Choosing moments to bound the energy of an acyclic C₁₄H₁₆ hydrocarbon in the Pariser–Parr–Pople model

The molecule is C₁₄H₁₆, with the SMILES C=CC(=C)C(=C)C=CC=C(C=C)C=C. Its 14 carbons, numbered in that order, have one π orbital each, and the 13 bonds are 1–2–3–4, 5–6, 7–8–9–10–11–12, 13–14, 3–5, 5–7 and 10–13. The Hamiltonian is H = −t Σ hᵢⱼ + U Σ nᵢ↑nᵢ↓ + Σ Vᵢⱼ(nᵢ − 1)(nⱼ − 1), where hᵢⱼ = Σσ (c†ᵢσ cⱼσ + h.c.) hops along a bond. Here t = 2.4 eV and U = 11.26 eV. The geometry is idealized as flat, with bonds of 1.4 Å and 120° angles; 1–2–3–5, 2–3–5–7, 3–5–7–8, 5–7–8–9, 7–8–9–10, 8–9–10–11, 13–10–11–12 and 9–10–13–14 are trans. The last sum has each pair of atoms once. At r Å apart, Vᵢⱼ is Ohno's form U/√(1 + (Ur/14.4)²) rounded to 0.01 eV, which at the shortest distances gives 7.59 eV at 1.40 Å, 5.25 eV at 2.425 Å and 4.68 eV at 2.80 Å.

E₀ is the lowest energy of this finite lattice model with 14 π electrons. Which of 12 families of constraints raise a lower bound on it most?

Bounds are rounded outwards (lower ones down, upper ones up), and in the table of candidates, shares between 1.5% and 2% are rounded down. Unless stated otherwise, gaps and percentages come from the printed numbers.

The Hückel levels are ±5.145, ±4.764, ±3.446, ±2.400 (twice), ±1.356 and ±0.695 eV, so 14 free electrons close a shell below a gap of 1.390 eV, at a total of −40.41 eV. With the interaction, the best determinant found, which breaks spin symmetry with |n↑ − n↓| up to 0.55, gives E₀ ≤ −26.258 eV, and a matrix-product state of bond dimension 200 gives E₀ ≤ −28.472 eV. Their difference, 2.214 eV, serves as the correlation energy.

A ground state makes the matrix ⟨A†B⟩ positive semidefinite for A, B in any list of operators, and has ⟨A†(Σnᵢ − 14)⟩ = 0, so the least ⟨H⟩ under these conditions is a lower bound. The first list has 1, cᵢσ, nᵢ, nᵢ↑nᵢ↓, cᵢ↑cᵢ↓, the spins Sᵢ and their adjoints. Averaging over spin rotations and particle–hole conjugation leaves 427 unknown moments, and the bound is −40.412 eV, which up to rounding is no better than dropping the interaction. No state has the optimal moments found. They make atom 3 empty, single and double with probabilities p₀ = 0.000, p₁ = 1.000 and p₂ = 0.000, for which Cauchy–Schwarz limits √(⟨h₂₃⟩² + ⟨h₃₄⟩² + ⟨h₃₅⟩²) to √(8p₁)(√p₀ + √p₂) = 0.00, yet they have √(0.828² + 1.660² + 0.735²) = 2.00.

At atom 3 the equations of motion are
  [c₃↑, H] = −2.4c₂↑ − 2.4c₄↑ − 2.4c₅↑ + 11.26n₃↓c₃↑ + φc₃↑,
  [n₃↓c₃↑, H] = 11.26n₃↓c₃↑ + φn₃↓c₃↑ − 2.4(n₃↓c₂↑ − S⁻₃c₂↓ + c†₂↓c₃↑c₃↓) − 2.4(n₃↓c₄↑ − S⁻₃c₄↓ + c†₄↓c₃↑c₃↓) − 2.4(n₃↓c₅↑ − S⁻₃c₅↓ + c†₅↓c₃↑c₃↓),
where φ = 7.59(n₂ − 1) + 7.59(n₄ − 1) + 7.59(n₅ − 1) + 5.25(n₁ − 1) + … is the potential of the other atoms.
They suggest some of these 12 candidates, each taken together with adjoints, spin-rotated images and i ↔ j:
- Hubbard operators: nᵢ↓cᵢ↑ on the 14 atoms
- hops: Σσ c†ᵢσ cⱼσ on the 13 bonds
- triplet pairs: cᵢ↑cⱼ↑ on the 13 bonds
- spin-dressed electrons: Sᶻᵢcⱼ↑ + S⁻ᵢcⱼ↓ on the 13 bonds
- charge-dressed electrons: nᵢcⱼ↑ on the 13 bonds
- pair-dressed holes: c†ⱼ↓cᵢ↑cᵢ↓ on the 13 bonds
- spin-3/2 operators: S⁺ᵢcⱼ↓ on the 13 bonds
- assisted hops: Σσ (nᵢ,−σ − ½)c†ᵢσ cⱼσ on the 13 bonds
- distant spin dressings: Sᶻᵢcₖ↑ + S⁻ᵢcₖ↓ on the 15 pairs i, k two bonds apart
- distant charge dressings: nᵢcₖ↑ on the 15 pairs i, k two bonds apart
- two-site density matrices: ρ ⪰ 0 on the 13 bonds
- three-site density matrices: ρ ⪰ 0 on the 15 connected triples

Each round tries every candidate left. The table gives the share of the remaining gap that it closes, and the best is kept. A row ends when its family is kept, and too large means over 3500 moments. We stop after six rounds. Figures for sets whose bounds aren't printed use unrounded values.

candidate | round 1 | round 2 | round 3 | round 4 | round 5 | round 6
Hubbard operators | 56% | 30% | 24% | 14% | 11% | 19%
hops | 50% | 61%
triplet pairs | 0% | 1.6% | 2% | 0% | 0% | 0%
spin-dressed electrons | 0% | 34% | 56%
charge-dressed electrons | 49% | 15% | 9% | 15% | 12%
pair-dressed holes | 37% | 14% | 11% | 18%
spin-3/2 operators | 0% | 5% | 20% | 1% | 0% | 0%
assisted hops | 34% | 6% | 11% | 12% | 8% | 9%
distant spin dressings | 0% | 12% | 5% | 6% | 8% | too large
distant charge dressings | 0% | 4% | 1% | 9% | 10% | too large
two-site density matrices | 30% | 0% | 0% | 0% | 0% | 0%
three-site density matrices | 64%

round | added | moments | largest block | seconds for the kept set | E₀ ≥ | gap/correlation energy
1 | three-site density matrices | 980 | 15 | 2.1 | −32.766 | 194%
2 | hops | 1232 | 28 | 2.9 | −30.147 | 76%
3 | spin-dressed electrons | 1484 | 40 | 3.9 | −29.216 | 34%
4 | pair-dressed holes | 1988 | 66 | 6.3 | −29.083 | 28%
5 | charge-dressed electrons | 2744 | 92 | 16 | −29.009 | 24%
6 | Hubbard operators | 3212 | 106 | 18 | −28.906 | 20%

The spin-dressed electrons work together with the three-site density matrices: they raise the bound by under 0.001 eV in round 1, but by 1.478 eV in round 2. Once the three-site density matrices are in, the gain from Hubbard operators falls from 6.702 eV to 1.268 eV. Leaving one family out of the final set multiplies its gap by 1.30 (three-site density matrices), 4.0 (hops), 2.0 (spin-dressed electrons), 1.21 (pair-dressed holes), 1.25 (charge-dressed electrons) and 1.24 (Hubbard operators).

Here are some uncertified moments of the optima found, beside the trial state's.

moment | round 1 | round 2 | round 6 | trial state
⟨n₁↑n₁↓⟩ | 0.153 | 0.151 | 0.158 | 0.159
⟨n₂↑n₂↓⟩ | 0.190 | 0.181 | 0.180 | 0.181
⟨n₃↑n₃↓⟩ | 0.155 | 0.190 | 0.193 | 0.194
⟨n₄↑n₄↓⟩ | 0.105 | 0.138 | 0.149 | 0.153
⟨n₅↑n₅↓⟩ | 0.149 | 0.190 | 0.195 | 0.196
⟨n₆↑n₆↓⟩ | 0.099 | 0.127 | 0.137 | 0.149
⟨n₇↑n₇↓⟩ | 0.139 | 0.171 | 0.171 | 0.176
⟨h₁₂⟩ | 1.627 | 1.600 | 1.714 | 1.730
⟨h₂₃⟩ | 0.964 | 0.941 | 0.747 | 0.719
⟨h₃₄⟩ | 1.441 | 1.497 | 1.576 | 1.613
⟨h₃₅⟩ | 0.977 | 0.910 | 0.701 | 0.642
⟨h₅₆⟩ | 1.371 | 1.431 | 1.464 | 1.562
⟨h₅₇⟩ | 1.033 | 1.023 | 0.909 | 0.807
⟨h₇₈⟩ | 1.397 | 1.439 | 1.412 | 1.491
⟨S₁·S₂⟩ | −0.386 | −0.385 | −0.434 | −0.439
⟨S₂·S₃⟩ | −0.150 | −0.171 | −0.091 | −0.082
⟨S₃·S₄⟩ | −0.449 | −0.368 | −0.377 | −0.388
⟨S₃·S₅⟩ | −0.158 | −0.169 | −0.084 | −0.064
⟨S₅·S₆⟩ | −0.427 | −0.356 | −0.338 | −0.368
⟨S₅·S₇⟩ | −0.203 | −0.198 | −0.148 | −0.105

With the multipliers checked in interval arithmetic, the families kept give −28.906 ≤ E₀ ≤ −28.472 eV. For the plain Hubbard model on the same graph, in units of t, here is the bracket with the first list and Hubbard operators, and the share of it that one more family closes.

model | Hubbard, U = 1t | Hubbard, U = 2t | Hubbard, U = 4t
E₀ ≤ | −13.656 | −11.097 | −7.599
E₀ ≥ | −13.857 | −11.674 | −8.712
hops | 0% | 0% | 0%
triplet pairs | 0% | 0% | 0%
spin-dressed electrons | 57% | 57% | 56%
charge-dressed electrons | 24% | 21% | 19%
pair-dressed holes | 14% | 11% | 8%
spin-3/2 operators | 0% | 0% | 0%
assisted hops | 0% | 0% | 0%
distant spin dressings | 42% | 37% | 31%
distant charge dressings | 16% | 10% | 4%
two-site density matrices | 0% | 0% | 0%
three-site density matrices | 14% | 22% | 31%